Ground-state bootstrap of a soft mode with three components

On the whole of ℝ³, with ħ = 1, H = ½(p_x² + p_y² + p_z²) + V and
  V = 3(x² + y² + z²) − 0.5(x² + y² + z²)² + 0.25(x²y² + x²z² + y²z²) + 0.25(x² + y² + z²)³ − 3xyz.
Bound the ground energy E₀ on both sides.

Bounds, including derived ones, are rounded outwards (lower ones down, upper ones up). Widths, growth factors and percentages come from the printed numbers, and keep two significant digits.

Expanded, V = 0.25x⁶ + 0.75x⁴y² + 0.75x⁴z² + 0.75x²y⁴ + 1.5x²y²z² + 0.75x²z⁴ + 0.25y⁶ + 0.75y⁴z² + 0.75y²z⁴ + 0.25z⁶ − 0.5x⁴ − 0.75x²y² − 0.75x²z² − 0.5y⁴ − 0.75y²z² − 0.5z⁴ − 3xyz + 3x² + 3y² + 3z². The ground state is invariant under (y, z) → (−y, −z), (x, z) → (−x, −z), (y, z) → (z, y) and (x, y) → (y, x). The partial derivatives of V are
  V_x = 1.5x⁵ + 3x³y² + 3x³z² + 1.5xy⁴ + 3xy²z² + 1.5xz⁴ − 2x³ − 1.5xy² − 1.5xz² − 3yz + 6x
  V_y = 1.5x⁴y + 3x²y³ + 3x²yz² + 1.5y⁵ + 3y³z² + 1.5yz⁴ − 1.5x²y − 2y³ − 1.5yz² − 3xz + 6y
  V_z = 1.5x⁴z + 3x²y²z + 3x²z³ + 1.5y⁴z + 3y²z³ + 1.5z⁵ − 1.5x²z − 1.5y²z − 2z³ − 3xy + 6z
Stationarity, ⟨[H, O]⟩ = 0, gives
  O = xp_x: ⟨p_x²⟩ = 1.5⟨x⁶⟩ + 3⟨x⁴y²⟩ + 3⟨x⁴z²⟩ + 1.5⟨x²y⁴⟩ + 3⟨x²y²z²⟩ + 1.5⟨x²z⁴⟩ − 2⟨x⁴⟩ − 1.5⟨x²y²⟩ − 1.5⟨x²z²⟩ − 3⟨xyz⟩ + 6⟨x²⟩
So E₀ = ⟨ε⟩, with ε = x⁶ + 3x⁴y² + 3x⁴z² + 3x²y⁴ + 6x²y²z² + 3x²z⁴ + y⁶ + 3y⁴z² + 3y²z⁴ + z⁶ − 1.5x⁴ − 2.25x²y² − 2.25x²z² − 1.5y⁴ − 2.25y²z² − 1.5z⁴ − 7.5xyz + 6x² + 6y² + 6z².

Every state has ⟨O†O⟩ ≥ 0, and the ground state also has ⟨O†[H, O]⟩ ≥ 0, as O cannot lower its energy. For O = ∂_x + W, with a polynomial W, these are ⟨P⟩ ≥ 0 and ⟨N⟩ ≥ 0, where
  P = xV_x + W² − W_x, N = ½V_xx − 2WV_x + 0.5|∇W|², and likewise in the other variables.

From below:
  O = ∂_x + 2.4x − 0.42yz + 0.01x³ + 0.05xy² + 0.05xz²: P₁ = 1.5001x⁶ + 3.001x⁴y² + 3.001x⁴z² + 1.5025x²y⁴ + 3.005x²y²z² + 1.5025x²z⁴ − 0.0084x³yz − 0.042xy³z − 0.042xyz³ − 1.952x⁴ − 1.26x²y² − 1.26x²z² + 0.1764y²z² − 5.016xyz + 11.73x² − 0.05y² − 0.05z² − 2.4
  O = ∂_y + 2.4y − 0.42xz + 0.05x²y + 0.01y³ + 0.05yz²: P₂ = 1.5025x⁴y² + 3.001x²y⁴ + 3.005x²y²z² + 1.5001y⁶ + 3.001y⁴z² + 1.5025y²z⁴ − 0.042x³yz − 0.0084xy³z − 0.042xyz³ − 1.26x²y² + 0.1764x²z² − 1.952y⁴ − 1.26y²z² − 5.016xyz − 0.05x² + 11.73y² − 0.05z² − 2.4
  O = ∂_z + 2.4z − 0.42xy + 0.05x²z + 0.05y²z + 0.01z³: P₃ = 1.5025x⁴z² + 3.005x²y²z² + 3.001x²z⁴ + 1.5025y⁴z² + 3.001y²z⁴ + 1.5001z⁶ − 0.042x³yz − 0.042xy³z − 0.0084xyz³ + 0.1764x²y² − 1.26x²z² − 1.26y²z² − 1.952z⁴ − 5.016xyz − 0.05x² − 0.05y² + 11.73z² − 2.4
  ε − 0.49P₁ − 0.49P₂ − 0.49P₃ = 0.264951x⁶ + 0.793285x⁴y² + 0.793285x⁴z² + 0.793285x²y⁴ + 1.58265x²y²z² + 0.793285x²z⁴ + 0.264951y⁶ + 0.793285y⁴z² + 0.793285y²z⁴ + 0.264951z⁶ + 0.045276x³yz + 0.045276xy³z + 0.045276xyz³ − 0.54352x⁴ − 1.101636x²y² − 1.101636x²z² − 0.54352y⁴ − 1.101636y²z² − 0.54352z⁴ − 0.12648xyz + 0.3013x² + 0.3013y² + 0.3013z² + 3.528
This equals 3.526 + Σ vᵀGv, where the positive pivots of G's Gaussian elimination show that it is a sum of squares:
  v = (xyz, 1), G = [0.04465, −0.00394; −0.00394, 0.002], pivots ≈ 0.045, 0.0017
  v = (xz², xy², x³, x), G = [0.305285, 0.291, 0.2441425, −0.291518; 0.291, 0.315285, 0.2696425, −0.302818; 0.2441425, 0.2696425, 0.264951, −0.27176; −0.291518, −0.302818, −0.27176, 0.3013], pivots ≈ 0.31, 0.038, 0.034, 4.3×10⁻⁴
  v = (yz², y³, x²y, xz, y), G = [0.253285, 0.2386425, 0.187, 0.022638, −0.247818; 0.2386425, 0.264951, 0.239, 0.022638, −0.27176; 0.187, 0.239, 0.254, 0.022638, −0.248; 0.022638, 0.022638, 0.022638, 0.0634, −0.0593; −0.247818, −0.27176, −0.248, −0.0593, 0.3013], pivots ≈ 0.25, 0.040, 0.018, 0.060, 8.4×10⁻⁴
  v = (z³, y²z, x²z, z), G = [0.264951, 0.27, 0.244, −0.27176; 0.27, 0.316, 0.291, −0.303; 0.244, 0.291, 0.305, −0.291; −0.27176, −0.303, −0.291, 0.3013], pivots ≈ 0.26, 0.041, 0.036, 7.6×10⁻⁴
Hence E₀ ≥ 3.526.

From above:
  O = ∂_x + 2.8x: N₄ = −8.4x⁶ − 16.8x⁴y² − 16.8x⁴z² − 8.4x²y⁴ − 16.8x²y²z² − 8.4x²z⁴ + 14.95x⁴ + 12.9x²y² + 12.9x²z² + 0.75y⁴ + 1.5y²z² + 0.75z⁴ + 16.8xyz − 36.6x² − 0.75y² − 0.75z² + 6.92
  O = ∂_y + 2.8y: N₅ = −8.4x⁴y² − 16.8x²y⁴ − 16.8x²y²z² − 8.4y⁶ − 16.8y⁴z² − 8.4y²z⁴ + 0.75x⁴ + 12.9x²y² + 1.5x²z² + 14.95y⁴ + 12.9y²z² + 0.75z⁴ + 16.8xyz − 0.75x² − 36.6y² − 0.75z² + 6.92
  O = ∂_z + 2.8z: N₆ = −8.4x⁴z² − 16.8x²y²z² − 16.8x²z⁴ − 8.4y⁴z² − 16.8y²z⁴ − 8.4z⁶ + 0.75x⁴ + 1.5x²y² + 12.9x²z² + 0.75y⁴ + 12.9y²z² + 14.95z⁴ + 16.8xyz − 0.75x² − 0.75y² − 36.6z² + 6.92
  −ε − 0.2N₄ − 0.2N₅ − 0.2N₆ = 0.68x⁶ + 2.04x⁴y² + 2.04x⁴z² + 2.04x²y⁴ + 4.08x²y²z² + 2.04x²z⁴ + 0.68y⁶ + 2.04y⁴z² + 2.04y²z⁴ + 0.68z⁶ − 1.79x⁴ − 3.21x²y² − 3.21x²z² − 1.79y⁴ − 3.21y²z² − 1.79z⁴ − 2.58xyz + 1.62x² + 1.62y² + 1.62z² − 4.152
This equals −4.152 + Σ vᵀGv:
  v = (xz², xy², x³, x), G = [2.04, 1.064, 1.02, −1.8005; 1.064, 0.908, 0.355, −1.005; 1.02, 0.355, 0.68, −0.895; −1.8005, −1.005, −0.895, 1.62], pivots ≈ 2.0, 0.35, 0.081, 0.0091
  v = (yz², y³, x²y, xz, y), G = [1.586, 0.37, 0.976, −0.502, −1.007; 0.37, 0.68, 0.566, 0.16, −0.895; 0.976, 0.566, 1.33, 0, −1.32; −0.502, 0.16, 0, 0.391, −0.12; −1.007, −0.895, −1.32, −0.12, 1.62], pivots ≈ 1.6, 0.59, 0.54, 0.060, 0.025
  v = (z³, y²z, xy, z), G = [0.68, 0.227, 0.502, −0.895; 0.227, 1.3, −0.16, −0.598; 0.502, −0.16, 1.44, −1.17; −0.895, −0.598, −1.17, 1.62], pivots ≈ 0.68, 1.2, 0.98, 0.015
Hence E₀ ≤ 4.152.

Give weight 1 to x, y and z and weight 3 to each momentum. Both conditions, for all O up to a total weight, and stationarity, for products of two such O, form a semidefinite program in the moments. Its least and greatest ⟨H⟩ bound E₀, and its duals are checked exactly. The width between the bounds is relative to the zero-point energy, E₀ − min V ≈ 3.60.

constraints | free moments | lower | upper | width | seconds
⟨V⟩ with position moments only | 8 | −0.0001 | none | — | 0.02
weight 3, without ⟨O†[H, O]⟩ ≥ 0 | 8 | 3.540 | none | — | 0.04
weight 3 (23 operators) | 11 | 3.540 | 3.91 | 0.10 | 0.05
weight 4 (47 operators) | 22 | 3.5910 | 3.629 | 0.011 | 0.1
weight 5 (86 operators) | 38 | 3.60074 | 3.6024 | 4.6×10⁻⁴ | 0.4
weight 6 (150 operators) | 59 | 3.6008762 | 3.600906 | 8.3×10⁻⁶ | 0.9
weight 7 (249 operators) | 92 | 3.60088388 | 3.60088406 | 5.0×10⁻⁸ | 4

Trial states give E₀ ≤ 3.613 (Hartree product) and E₀ ≤ 3.60088390 (24 oscillator states a variable). The bootstrap's upper bound passes the first at weight 5.

With constraints left out at weight 5, each bound's distance from the opposite end of the best interval, [3.60088388, 3.60088390], grows by the factor in brackets:

restriction | lower | upper
momenta appear in no product | 3.5977 (×22) | 3.83 (×150)
no O above weight 3 mixes variables | 3.571 (×210) | 3.78 (×120)
no O above weight 3 mixes three variables | 3.60057 (×2.2) | 3.6039 (×2.0)
⟨O†O⟩ only without momenta | 3.23 (×2600) | 3.77 (×110)
⟨O†O⟩ only to weight 4 | 3.5922 (×60) | 3.627 (×17)

The same constraints bound other means. The further columns are uncertified.

mean of | certified at weight 5 | a loose optimum at weight 3, without ⟨O†[H, O]⟩ ≥ 0 | Hartree product state
x² | [0.20247, 0.20276] | 0.2109 | 0.20
x²y² | [0.03997, 0.04019] | 0.044 | 0.040
x⁴ | [0.11975, 0.12025] | 0.1333 | 0.12
p_x² | [1.24183, 1.24261] | 1.19 | 1.25

The loose optimum has ⟨x⁴⟩/⟨x²⟩² = 3.00, while the true ratio is in [2.912, 2.934]. O = x + 0.13yz − 0.03x³ − 0.03xy² − 0.03xz² has zero mean, ⟨O[H, O]⟩ ≤ 0.474 and ⟨O²⟩ ≥ 0.1927, so E₁ − E₀ ≤ 2.460 (diagonalization gives 2.457). A Gaussian with variances 0.2, 0.2 and 0.2 gives E₀ ≤ 3.6150, above the best upper bound by 0.39% of the zero-point energy.